Combining N-representability conditions on a budget: 10 electrons in 8 orbitals of 1,2-dioxetane with its C1–O4 bond stretched to 1.80 Å

1,2-dioxetane (C₂H₄O₂, SMILES C1COO1, with its heavy atoms numbered from the left), with its C1–O4 bond stretched from 1.44 to 1.80 Å. Bond lengths in Å: O3–O4 1.44; C1–H5 1.08. We keep 10 electrons in 8 atom-centred combinations of RHF/6-31G* orbitals, and freeze the other 22. They are 1 = p(C1→O4), 2 = sp(O4→C1), 3 = sp(O3→O4), 4 = sp(O4→O3), 5 = sp(C1→H5), 6 = s(H5), 7 = p(O3), 8 = p(O4).

H = Σ h_pq E_pq + ½ Σ (pq|rs)(E_pq E_rs − δ_qr E_ps), where E_pq = a_p†a_q + b_p†b_q, and a and b annihilate up and down electrons. Our bounds are for this finite model, defined by these rounded integrals, with h_pq = h_qp, (pq|rs) = (qp|rs) = (rs|pq) and all others zero. Repulsion integrals under 4 were replaced by their mean field. All energies are in millihartree.
h11 = −3480, h22 = −5007, h33 = −4610, h44 = −5092, h55 = −3335, h66 = −2671, h77 = −4123, h88 = −4722, h12 = −205, h13 = −12, h14 = −65, h15 = −197, h16 = −71, h18 = −10, h23 = −100, h24 = −226, h25 = 20, h26 = −15, h28 = −11, h34 = −368, h35 = 9, h36 = −7, h45 = 8, h46 = −3, h56 = −449, h57 = −7, h58 = −24, h67 = 1, h68 = 4, h78 = −79
(11|11) = 671, (11|22) = 391, (11|33) = 260, (11|44) = 324, (11|55) = 626, (11|66) = 380, (11|77) = 243, (11|88) = 323, (22|22) = 900, (22|33) = 398, (22|44) = 777, (22|55) = 312, (22|66) = 238, (22|77) = 333, (22|88) = 740, (33|33) = 947, (33|44) = 491, (33|55) = 230, (33|66) = 183, (33|77) = 755, (33|88) = 394, (44|44) = 930, (44|55) = 268, (44|66) = 213, (44|77) = 389, (44|88) = 756, (55|55) = 823, (55|66) = 508, (55|77) = 220, (55|88) = 269, (66|66) = 824, (66|77) = 177, (66|88) = 217, (77|77) = 786, (77|88) = 334, (88|88) = 794
(12|12) = 11, (15|15) = 67, (16|16) = 5, (24|24) = 64, (28|28) = 56, (34|34) = 14, (37|37) = 56, (48|48) = 54, (56|56) = 15
(11|12) = 6, (11|15) = 29, (11|16) = 8, (11|23) = 6, (11|24) = 13, (11|34) = 4, (11|56) = −12, (22|14) = 6, (22|15) = 32, (22|16) = 10, (22|23) = 8, (22|24) = 29, (22|25) = −10, (22|34) = −6, (33|12) = 4, (33|13) = −9, (33|14) = 9, (33|15) = 8, (33|16) = 6, (33|24) = 31, (33|25) = −5, (33|34) = 11, (44|12) = −10, (44|14) = 8, (44|15) = 23, (44|16) = 8, (44|23) = 8, (44|24) = 31, (44|25) = −11, (44|34) = 9, (55|12) = −12, (55|15) = 12, (55|18) = 4, (55|23) = 5, (55|24) = 8, (55|28) = 4, (55|45) = 4, (55|56) = 8, (55|58) = −11, (66|15) = 10, (66|16) = −12, (66|18) = 6, (66|28) = 7, (66|56) = 27, (66|58) = −5, (77|12) = 5, (77|13) = −5, (77|14) = 7, (77|15) = 6, (77|16) = 5, (77|23) = −4, (77|24) = 22, (77|25) = −4, (77|78) = −5, (88|12) = −6, (88|14) = 7, (88|15) = 24, (88|16) = 9, (88|23) = 6, (88|24) = 10, (88|25) = −10, (88|34) = −4, (88|78) = −4
(12|15) = 8, (12|24) = 4, (15|25) = −5, (15|28) = 5, (24|34) = 8, (28|37) = 4, (28|48) = 13, (34|78) = 4, (37|38) = 5, (37|48) = 10, (47|48) = 4

What is the best lower bound on the energy E of the lowest singlet that we can find, if the conditions that we add to P, Q and G may cost 6000 in all? The variational 2-RDM (two-electron reduced density matrix) lower bound, or bootstrap, is a semidefinite program. Its unknowns are the one- and two-body moments (expectation values), and it minimizes ⟨H⟩ under conditions that the true state meets. The moments that it finds, the minimizer, need not be those of any state. They can be taken real, and averaged over spin rotations. We start with the sum rules ⟨N⟩ = 10, ⟨E_pq N⟩ = 10⟨E_pq⟩ and ⟨S²⟩ = 0, and with ⟨O†O⟩ ≥ 0 for every O that removes two electrons (the P condition), adds two (Q) or moves one (G).

For orbital 1, say, α1 = a1†a1, β1 = b1†b1, α1′ = 1 − α1, n1 = E11, q1 = n1 − 1, S1 is its spin, and s1 projects on single occupation. A configuration lists the number of electrons in each orbital. The upper bound comes from a trial state, here the lowest singlet eigenvector, at −25584.393. Its main configurations, with their weights rounded down, are 11111122 21.4%, 02111122 12.9%, 11112022 9.7%, 02112022 7.0%, 11021122 6.1%, 11110222 5.7%. Numbers are computed in floating point unless they are called proved. Proved bounds are rounded outwards. Unproved energies and gains can be off by 1 in their last digit, as we round them so that they add up. Working uses the printed numbers, an expectation value given without working uses the unrounded moments, and a 0 may be a small number rounded.

P, Q and G give −25591.585, which leaves a gap of 7.192. We show a few of the moments, rounded, in units of 10⁻⁴. We mostly pick ones that differ a lot from the trial state's, or that a test below depends on.
moment | meaning | trial state | minimizer
S1·S6 | spin correlation of p(C1→O4) and s(H5) | −130 | −220
S2·S3 | spin correlation of sp(O4→C1) and sp(O3→O4) | −200 | −321
S2·S4 | spin correlation of sp(O4→C1) and sp(O4→O3) | 181 | 309
S2·S5 | spin correlation of sp(O4→C1) and sp(C1→H5) | −128 | −213
S2·S6 | spin correlation of sp(O4→C1) and s(H5) | 117 | 197
E51² | a pair from p(C1→O4) to sp(C1→H5) | −117 | −235
E21q5 | an electron from p(C1→O4) to sp(O4→C1), times excess electrons in sp(C1→H5) | 1130 | 1205
Against the trial state, the minimizer changes the terms of H that move no electrons by −13.60. Among the others, it saves most on moving a pair from p(C1→O4) to sp(C1→H5) (−0.79), then a pair from p(O4) to sp(O4→O3) (−0.73), then an electron from p(O4) to sp(C1→H5) (−0.57).

Erdahl's T1 condition is ⟨O†O + OO†⟩ ≥ 0 for any sum O of products of three annihilators. The three-body terms cancel. T2 is like T1, but for products of a creator followed by two annihilators. The negative eigenvalues of the whole T1 matrix, over spin orbitals, add up to −1374 in those units, with most weight on products of the orbitals 156 (11%), 234 (7%), 256 (6%) and 112 (4%). Those of T2 add up to −8016, led by 2†56 (2%), 1†34 (2%), 2†12 (2%) and 1†12 (2%).

To find the numbered tests, we scan thousands of simple inequalities at the minimizer, and pick a few that it breaks, favouring short ones with a large estimated gain.

(1) This tests the amplitude for moving an electron from p(C1→O4) to sp(O4→C1) with the T2 operators u = b2†a5a6 and v = b1†a5a6, writing (u,v) for ⟨u†v + vu†⟩.
(u,u) = ⟨β2′α5α6 + β2α5′α6′⟩ = ⟨¼ − ¼ q2q5 − ¼ q2q6 + ¼ q5q6 + ⅓ S2·S5 + ⅓ S2·S6 + ⅓ S5·S6⟩ = 2500 − ¼(713) − ¼(−641) + ¼(−4164) + ⅓(−213) + ⅓(197) + ⅓(−4331) = −8, which is already impossible
(v,v) = ⟨β1′α5α6 + β1α5′α6′⟩ = ⟨¼ − ¼ q1q5 − ¼ q1q6 + ¼ q5q6 + ⅓ S1·S5 + ⅓ S1·S6 + ⅓ S5·S6⟩ = 2500 − ¼(−727) − ¼(639) + ¼(−4164) + ⅓(220) + ⅓(−220) + ⅓(−4331) ≈ 37
(u,v) = ⟨b2†b1 − b2†b1α5 − b2†b1α6⟩ = ⟨−⅙ E21 − ⅓ E21q5 − ⅓ E21q6 − ⅙ E51E25 − ⅙ E61E26⟩ = −⅙(8722) − ⅓(1205) − ⅓(−1054) − ⅙(−5109) − ⅙(−3673) ≈ −40
For O = 2u + v, (O,O) = 4(−8) + 37 + 4(−40) = −155, which is impossible. The trial state gives 19.3.

(2) An odd number of electrons in sp(O4→C1), sp(C1→H5) and s(H5) leaves a net spin. With Y = q2 − q5 − q6 and T = S2 + S5 + S6, Y + 2Tz is odd, so its square is at least 1, and averaging over rotations gives 3Y² + 4T² ≥ 3.
⟨Y²⟩ = ⟨3 − s2 − s5 − s6 − 2 q2q5 − 2 q2q6 + 2 q5q6⟩ = 30000 − 5817 − 5785 − 5820 − 2(713) − 2(−641) + 2(−4164) = 4106
⟨T²⟩ = ⟨¾ s2 + ¾ s5 + ¾ s6 + 2 S2·S5 + 2 S2·S6 + 2 S5·S6⟩ = ¾(5817) + ¾(5785) + ¾(5820) + 2(−213) + 2(197) + 2(−4331) = 4372.5
⟨3Y² + 4T² − 3⟩ = 3(4106) + 4(4372.5) − 30000 = −192, which is impossible. The trial state gives 175.

(3) This tests the amplitude for moving an electron from p(C1→O4) to sp(O4→C1) with the T2 operators u = a2†a5a6 and v = a1†a5a6.
(u,u) = ⟨α2′α5α6 + α2α5′α6′⟩ = ⟨¼ − ¼ q2q5 − ¼ q2q6 + ¼ q5q6 − ⅓ S2·S5 − ⅓ S2·S6 + ⅓ S5·S6⟩ = 2500 − ¼(713) − ¼(−641) + ¼(−4164) − ⅓(−213) − ⅓(197) + ⅓(−4331) ≈ 2.7
(v,v) = ⟨α1′α5α6 + α1α5′α6′⟩ = ⟨¼ − ¼ q1q5 − ¼ q1q6 + ¼ q5q6 − ⅓ S1·S5 − ⅓ S1·S6 + ⅓ S5·S6⟩ = 2500 − ¼(−727) − ¼(639) + ¼(−4164) − ⅓(220) − ⅓(−220) + ⅓(−4331) ≈ 37
(u,v) = ⟨a2†a1 − a2†a1α5 − a2†a1α6⟩ = ⟨⅙ E21 − ⅙ E21q5 − ⅙ E21q6 + ⅙ E51E25 + ⅙ E61E26⟩ = ⅙(8722) − ⅙(1205) − ⅙(−1054) + ⅙(−5109) + ⅙(−3673) ≈ −35
For O = 2u + v, (O,O) = 4(2.7) + 37 + 4(−35) ≈ −92, which is impossible. The trial state gives 60.

(4) An odd number of electrons in p(C1→O4), sp(C1→H5) and s(H5) leaves a net spin. With Y = q1 + q5 + q6 and T = S1 + S5 + S6, Y + 2Tz is odd, so 3Y² + 4T² ≥ 3.
⟨Y²⟩ = ⟨3 − s1 − s5 − s6 + 2 q1q5 + 2 q1q6 + 2 q5q6⟩ = 30000 − 5881 − 5785 − 5820 + 2(−727) + 2(639) + 2(−4164) = 4010
⟨T²⟩ = ⟨¾ s1 + ¾ s5 + ¾ s6 + 2 S1·S5 + 2 S1·S6 + 2 S5·S6⟩ = ¾(5881) + ¾(5785) + ¾(5820) + 2(220) + 2(−220) + 2(−4331) = 4452.5
⟨3Y² + 4T² − 3⟩ = 3(4010) + 4(4452.5) − 30000 = −160, which is impossible. The trial state gives 81. Mixing in 160/241 ≈ 66% of the trial state would repair it, so alone it can close at most that much of the gap.

T2′ extends T2 by letting each of its two squares add its own single annihilators, on any of the same orbitals, to O. Braces limit O to some orbitals. Three sets in braces give the orbitals for each of O's three factors. Doublet or quartet limits O to that spin. We can ask that a few orbitals have a positive reduced density matrix, with only the electron numbers and spins that the other orbitals can complete. Its higher moments are new unknowns, shared with any other condition on those orbitals.
A condition's cost is its number of Lagrange multipliers: one for an equation or inequality, and r(r + 1)/2 for each spin block with r rows, which makes 6304 for P, Q and G. Its least eigenvalue is that of its matrix at the current minimizer, in the moments' units, with a row for each distinct product of operators. Its gain is the rise in the bound when we add it and solve again. A density matrix has a row for each allowed state. Higher moments are chosen to make the least eigenvalue as large as possible, even where kept conditions share them.
These are the candidates, each tried on its own. Some come from the tests. The others are of types drawn at random, with any orbitals picked from many choices for a large estimated gain, at this minimizer or at the one with another candidate added.
condition | cost | least eigenvalue | gain
(a) (4) alone | 1 | – | 0.126
(b) T2′ on {2,3,4} | 606 | −43 | 0.744
(c) density matrix of {1,2,5,6} | 902 | −1.3 | 2.495
(d) quartet T2 on {1,2,3,4,6} | 1275 | −53 | 2.167
(e) T2 on {1,2,3,4}†{2,3,4}{1,2,3,4} | 2130 | −76 | 1.904
(f) T1 on {1,2,3,5,6,8} | 2695 | −53 | 3.178
(g) quartet T2 on {1,2,3,4,6}†{1,3,4,5,6}{2,3,4,5,6} | 2850 | −54 | 3.716
(h) T2′ on {1,2,5,6} | 2928 | −55 | 2.199

Do the gains add? We try some pairs.
conditions | cost | sum of their gains | gain together
(a) and (c) | 903 | 2.621 | 2.495
(b) and (c) | 1508 | 3.239 | 3.230
(b) and (d) | 1881 | 2.911 | 2.167
(b) and (f) | 3301 | 3.922 | 3.841
(b) and (g) | 3456 | 4.460 | 3.716
(c) and (d) | 2177 | 4.662 | 4.311
(c) and (e) | 3032 | 4.399 | 4.057
(c) and (f) | 3597 | 5.673 | 3.313
(d) and (e) | 3405 | 4.071 | 2.208
(d) and (f) | 3970 | 5.345 | 4.804
(d) and (g) | 4125 | 5.883 | 3.716
(g) and (h) | 5778 | 5.915 | 4.287
Of these pairs, (c) and (f) overlap most, by 2.360. No pair gains much more than its parts.

These are all the combinations that fit the budget and leave no room for another candidate.
conditions | cost | sum of their gains | gain together
(a), (b), (c), (d) and (e) | 4914 | 7.436 | 4.347
(a), (b), (c), (d) and (f) | 5479 | 8.710 | 4.950
(a), (b), (c), (d) and (g) | 5634 | 9.248 | 4.501
(a), (b), (c), (d) and (h) | 5712 | 7.731 | 4.311
(a), (b), (e) and (f) | 5432 | 5.952 | 4.547
(a), (b), (e) and (g) | 5587 | 6.490 | 3.722
(a), (b), (e) and (h) | 5665 | 4.973 | 3.799
(a), (c), (e) and (f) | 5728 | 7.703 | 4.716
(a), (c), (e) and (g) | 5883 | 8.241 | 4.524
(a), (c), (e) and (h) | 5961 | 6.724 | 4.057
(a), (f) and (g) | 5546 | 7.020 | 4.972
(a), (f) and (h) | 5624 | 5.503 | 3.214
(a), (g) and (h) | 5779 | 6.041 | 4.287
We keep (a), (f) and (g). Adding up the separate gains would have chosen (a), (b), (c), (d) and (g), and lost 0.471.

The gap is now 2.220. What is still wrong with the minimizer?
moment | meaning | trial state | minimizer
S1·S3 | spin correlation of p(C1→O4) and sp(O3→O4) | 162 | 198
S2·S3 | spin correlation of sp(O4→C1) and sp(O3→O4) | −200 | −236
S2·S4 | spin correlation of sp(O4→C1) and sp(O4→O3) | 181 | 216
E37² | a pair from p(O3) to sp(O3→O4) | −203 | −276
E48² | a pair from p(O4) to sp(O4→O3) | −226 | −311
Against the trial state, the minimizer changes the terms of H that move no electrons by −3.78. Among the others, it saves most on moving a pair from p(O4) to sp(O4→O3) (−0.46), then a pair from p(O3) to sp(O3→O4) (−0.41), then an electron from p(O4) to sp(C1→H5) (−0.21).

The negative eigenvalues of T1 add up to −216, led by 567 (14%), 344 (7%), 334 (7%) and 256 (7%). Those of T2 add up to −2316, led by 2†17 (2%), 4†34 (2%), 8†34 (1%) and 8†37 (1%).

Leaving out each addition in turn would lose 0.000, 1.252 and 1.794. So (4) could now be dropped. For comparison, P, Q and G would leave 2.548 with all of T1 at a cost of 15792, or 0.161 with all of T2′ at a cost of 164856.

For the conditions that we kept, the Lagrange multipliers write H as a constant plus terms with nonnegative expectation values (a sum-of-squares certificate, too long to print). Rounding them and the trial state, checking in exact arithmetic and rounding the result outwards proves −25586.614 ≤ E ≤ −25584.392.
Evaluating the certificate in the trial state shows where the remaining gap is, rounded so as to add up: 0.085 in P, 0.399 in Q, 1.223 in G, 0.207 in T1 on {1,2,3,5,6,8} and 0.306 in quartet T2 on {1,2,3,4,6}†{1,3,4,5,6}{2,3,4,5,6}. The other condition has under 0.001.